Ground state of a quantum tree with seven Dirichlet ends

The wires are AB, BC, CD, CE, DF, EG, FH, GJ, HI, JK, JL, BO, DO, EO, FO, LO of length 1; LM, GO, HO of length 2. On each, the Hamiltonian is −d²/dx². At an end marked O, ψ = 0. At the vertices A to M, ψ is continuous and its outgoing slopes add up to zero. Bound the lowest level λ₁.

Bounds are rounded outwards (lower ones down, upper ones up), and the tabulated energies are rounded up. Gaps come from the printed bounds.

The total length is 22, and cutting AB, HI, JK or LM would isolate a part from O, so rearrangement onto an interval with one free end gives λ₁ ≥ π²/1936 ≥ 0.00509.

The torsion function w solves −w″ = 1. Its vertex values, named after the vertices, obey Σ(own − neighbour's)/ℓ = Σℓ/2, summed over a vertex's wires, of lengths ℓ:

2A − 2B = 1
−2A + 6B − 2C = 3
−2B + 6C − 2D − 2E = 3
−2C + 6D − 2F = 3
−2C + 6E − 2G = 3
−2D + 6F − 2H = 3
−2E + 5G − 2J = 4
−2F + 5H − 2I = 4
−2H + 2I = 1
−2G + 6J − 2K − 2L = 3
−2J + 2K = 1
−2J + 5L − M = 4
−L + M = 2

So (A, B, C, D, E, F, G, H, I, J, K, L, M) = (1251, 1044, 1260, 950, 1165, 969, 1614, 1336, 1543, 2042, 2249, 1642, 2470)/414.

wire | ℓ | w, with x from the first end | maximum | ∫w | ∫w²
AB | 1 | 139/46 − x²/2 | 139/46 at A | 2.855 | 8.174
BC | 1 | 58/23 + 47x/46 − x²/2 | 70/23 at C | 2.866 | 8.238
CD | 1 | 70/23 − 103x/414 − x²/2 | 70/23 at C | 2.752 | 7.624
CE | 1 | 70/23 + 56x/207 − x²/2 | 3.080 at x = 56/207 | 3.012 | 9.078
DF | 1 | 475/207 + 113x/207 − x²/2 | 2.444 at x = 113/207 | 2.401 | 5.766
EG | 1 | 1165/414 + 328x/207 − x²/2 | 3.899 at G | 3.440 | 11.930
FH | 1 | 323/138 + 287x/207 − x²/2 | 3.227 at H | 2.867 | 8.287
GJ | 1 | 269/69 + 635x/414 − x²/2 | 4.932 at J | 4.499 | 20.330
HI | 1 | 668/207 + x − x²/2 | 3.727 at I | 3.560 | 12.699
JK | 1 | 1021/207 + x − x²/2 | 5.432 at K | 5.266 | 27.750
JL | 1 | 1021/207 − 193x/414 − x²/2 | 4.932 at J | 4.533 | 20.624
LM | 2 | 821/207 + 2x − x²/2 | 5.966 at M | 10.599 | 56.881
BO | 1 | 58/23 − 93x/46 − x²/2 | 58/23 at B | 1.344 | 2.338
DO | 1 | 475/207 − 743x/414 − x²/2 | 2.295 at D | 1.231 | 1.955
EO | 1 | 1165/414 − 479x/207 − x²/2 | 2.814 at E | 1.490 | 2.882
FO | 1 | 323/138 − 127x/69 − x²/2 | 2.341 at F | 1.254 | 2.029
GO | 2 | 269/69 − 131x/138 − x²/2 | 3.899 at G | 105/23 | 12.998
HO | 2 | 668/207 − 127x/207 − x²/2 | 3.227 at H | 3.894 | 9.361
LO | 1 | 821/207 − 1435x/414 − x²/2 | 3.966 at L | 2.066 | 5.582

For a positive function, the least value of −w″/w is a lower bound (Barta), so λ₁ ≥ 1/max w ≥ 0.1676. As a trial state, w gives λ₁ ≤ ∫w/∫w² ≈ 64.494/234.53, at most 0.2750.

Grounding one more vertex (ψ = 0 there) gives a lowest level of at most λ₂. The new torsion function peaks at 5.926 for A, 5.881 for B, 155/27 for C, 5.885 for D, 60/11 for E, 89/15 for F, 14/3 for G, 5.949 for H, 5.957 for I, 3.678 for J, 4.625 for K, 3.701 for L and 4.371 for M. With J grounded it has A = 283/101, B = 465/202, C = 263/101, D = 429/202, E = 381/202, F = 229/101, G = 157/101, H = 321/101, I = 743/202, K = 1/2, L = 3/2, M = 7/2 and peaks at I, so Barta gives λ₂ ≥ 0.271.

The energy of w is 64.494/234.53 ≈ 0.2750, and its variance is 22/234.53 − 0.2750² ≈ 0.01818. Temple's inequality needs λ₂ above that energy, so 0.271 is of no use with w. Each further step solves −v″ = w and replaces w by v. The table gives its energy and variance, and Temple's bound both with λ₂ ≥ 0.271 and with λ₂ ≥ 0.394, which an exact count of levels proves.

step | upper | variance | lower, with 0.271 | with 0.394 | smaller gap/upper | time so far
1 | 0.2750 | 0.01818 | no bound | 0.1222 | 56% | <1 ms
2 | 0.2475 | 0.002526 | 0.1400 | 0.2302 | 7.0% | 3 ms
3 | 0.2374 | 0.000905 | 0.2104 | 0.2316 | 2.4% | 5 ms
4 | 0.2338 | 0.000314 | 0.2253 | 0.2318 | 0.86% | 9 ms

With the bound on λ₂ at 1.69 times the last energy, this converges slowly. On a wire of length ℓ, a solution of energy k² is fixed by its end values, which allows an exact count. The number of levels below k² is Σ⌊kℓ/π⌋ plus the number of negative Gaussian pivots of the vertex matrix with diagonal Σ cot kℓ and off-diagonals −1/sin kℓ.

Here every kℓ is below π, so only the pivots count.

k | pivots, A to M | count
0.4815 | 1.91, 3.31, 4.33, 4.66, 4.42, 4.69, 3.45, 3.52, 0.591, 4.39, 0.851, 2.13, 4.9×10⁻⁵ | 0
0.4816 | 1.91, 3.30, 4.33, 4.66, 4.41, 4.68, 3.45, 3.52, 0.590, 4.39, 0.851, 2.13, −0.00056 | 1

The count alone gives 0.231842 ≤ λ₁ ≤ 0.231939.